Weighted clusters for the SU(3) Heisenberg model on the pendant-spin simple cubic lattice, J = (1, 1)

SU(3) spins, each with three colours, sit on the infinite simple cubic lattice with one extra site hanging from every site. Its 3D cell has two sites (A, B), and A(1,0,0) is A shifted by (1,0,0) cells. Each cell's four bonds form two symmetry classes:
class 1, J₁ = 1: A–A(1,0,0), A–A(0,1,0), A–A(0,0,1) (making a connected net)
class 2, J₂ = 1: A–B (to the pendant sites, making dimers)
H = Σ J Pᵢⱼ counts each bond once. Pᵢⱼ swaps two sites' colours. Bound the ground-state energy per site, e.

Bounds are rounded outwards (lower ones down, upper ones up), and a tiny safety margin can shift even round values. Unless stated otherwise, gaps and percentages come from the printed numbers.

Let p₁, p₂ be the means of ⟨P⟩ over each class. Then e = 1.5 p₁ + 0.5 p₂. The contents of Young diagrams with at most three rows show p₂ ≥ −1 on a bond and 6p₁ + p₂ ≥ −2 on a seven-arm star (A, B, A(1,0,0), A(−1,0,0), A(0,1,0), A(0,−1,0), A(0,0,1), A(0,0,−1)). Multiplying by 0.25 and 0.25 and summing gives e ≥ −0.7500.

Any state bounds e from above. These repeat a unit along the given cell vectors, perhaps with commuting or disjoint gates on top, so that interval arithmetic can evaluate them on the infinite lattice.
optimized unit | repeated by | e ≤
four unentangled spins | (1,1,0) (1,0,1) (0,1,1) | 10⁻⁶
one 8-site cluster | (1,0,1) (1,0,−1) (0,2,0) | −0.4070
one 8-site cluster joined by two 3-site gates | (1,0,1) (1,0,−1) (0,2,0) | −0.4369

For Anderson's cluster bound, spread one cell's total couplings, 3 for p₁ and 1 for p₂, over the matching terms in a cluster, to make an operator W. Averaged over its symmetry copies, ⟨W⟩ = 2e in the ground state, so e ≥ λ/2 for its lowest eigenvalue λ. The weights can be tuned, and other terms added with weights that cancel over equivalent places, since neither changes that average. These are five of 28 clusters tried with tuned weights, each the best trade-off of bound and simplicity in its size range, except III, picked as a weaker contrast:
I, a class-1 square with one of its 20 neighbours: A, A(1,0,0), A(1,1,0), A(0,1,0), B(0,1,0)
II, A with six of its seven neighbours: A, A(−1,0,0), B, A(0,1,0), A(0,−1,0), A(0,0,1), A(0,0,−1)
III, a class-1 bond with four of its twelve neighbours and two further sites: A, A(1,0,0), B, B(1,0,0), A(−1,0,0), A(2,0,0), A(−2,0,0), A(3,0,0)
IV, A with its seven neighbours and one further site: A, A(−1,0,0), A(1,0,0), B, A(0,1,0), A(0,−1,0), A(0,0,1), A(0,0,−1), B(1,0,0)
V, A with its seven neighbours and two further sites: A, A(−1,0,0), A(1,0,0), B, A(0,1,0), A(0,−1,0), A(0,0,1), A(0,0,−1), B(1,0,0), B(−1,0,0)

The table has certified lower bounds on e, with the number of free weights in brackets. The gap is from a row's best bound to the best trial state's energy, relative to 1.1036, that state's depth below the infinite-temperature energy 2/3.
cluster | sites | bonds by class | equal weights | tuned weights | added pair terms | added three-site terms | gap | seconds
I | 5 | 4+1 | −1.2501 | −1.2501 (1) | −1.2116 (2) | −1.2116 (4) | 70% | 0.2
II | 7 | 5+1 | −0.8001 | −0.8001 (1) | −0.8001 (3) | −0.8001 (7) | 33% | 0.3
III | 8 | 5+2 | −1.3482 | −1.2082 (2) | −1.1897 (6) | −1.1742 (14) | 67% | 0.8
IV | 9 | 6+2 | −0.7413 | −0.7240 (3) | −0.6656 (9) | −0.6624 (23) | 20% | 2
V | 10 | 6+3 | −0.8051 | −0.7130 (2) | −0.6562 (6) | not run | 20% | 1
On V, tuned weights close 25% of the gap from −0.8051 and added pair terms 15%. The 7 sites of II beat the 8 of III by 0.3741.

Number the sites of V from 1 to 10. Each row's terms share its weight evenly.
for | terms | equal weight | mean in a ground state of that W | tuned weight
p₁ | 1–2, 1–3 | 1 | −0.168 | 1.1
p₁ | 1–5, 1–6, 1–7, 1–8 | 2 | −0.386 | 1.9
p₂ | 1–4 | 1/3 | −0.081 | 0.75
p₂ | 2–10, 3–9 | 2/3 | −0.964 | 0.25
Equal weights let p₂ be −0.964 on 2–10 but −0.081 on the equivalent 1–4. Tuning gives these two terms the weights 0.13 and 0.75, and both means become −0.881 in a mixture of the tuned W's lowest states. For the Young diagrams [6,3,1], [6,2,2], [5,4,1], [5,3,2], [4,4,2], W's lowest levels are −1.4259, −1.4084, −1.3642, −1.3513, −1.2919, and no other sector goes below the least of them. With these rounded weights, interval Cholesky factorization proves W ≥ −1.4260, so e ≥ −0.7130.

That optimum still tells apart operators that the lattice makes equivalent. Added terms equalize the sets (a), (b) and (c) in turn.
set | added terms | mean just before its turn | weight
(a) | P on 1–9, 1–10 | 0.356 | 0.271
(a) | P on 2–4, 3–4 | 0.177 | −0.09
(a) | P on 4–5, 4–6, 4–7, 4–8 | −0.214 | −0.181
(b) | P on 2–3 | 0.603 | −0.011
(b) | P on 5–6, 7–8 | 0.821 | 0.011
(c) | P on 2–5, 2–6, 2–7, 2–8, 3–5, 3–6, 3–7, 3–8 | 0.621 | −0.022
(c) | P on 5–7, 5–8, 6–7, 6–8 | 0.848 | 0.022
The four earlier weights are now 1.035, 1.965, 0.938, 0.062. With this rounding, W ≥ −1.3126, so e ≥ −0.6563, a gain of 0.0567. With unrounded weights, the three steps bring 96%, 1% and 3% of the gain. The table's −0.6562 comes from a separate certificate, with the weights tuned to seven decimals.

The best lower bound is the table's entry for V with added pair terms, whose certificate isn't printed. So −0.6562 ≤ e ≤ −0.4369, which is 0.4369 to 0.6562 below the unentangled state's 0.
uncertified mean | optimum of cluster V | best trial state | difference × coefficient in e
p₁ | −0.2004 | −0.0234 | 0.2655
p₂ | −0.7111 | −0.8035 | −0.0462
The last column adds up to 0.2193, which is cluster V's gap.

Retuning cluster IV, without added terms, at other values of J₂ gives these bounds, beside its uncertified means:
J₂ | e ≥ | p₁ | p₂
0.25 | −0.4911 | −0.33 | 0.00
0.5 | −0.5001 | −0.30 | −0.20
0.75 | −0.6101 | −0.18 | −0.90
1.25 | −0.8394 | −0.17 | −0.93
1.5 | −0.9559 | −0.17 | −0.93
2 | −1.1909 | −0.16 | −0.94
Used as a trial state at another J₂, the original ground state has energy e + (0.5 p₂)(J₂ − 1), which can't be below that row's bound. Since e ≤ −0.4369, J₂ = 0.25 gives p₂ ≤ (−0.4911 + 0.4369)/(−0.375) ≤ 0.145.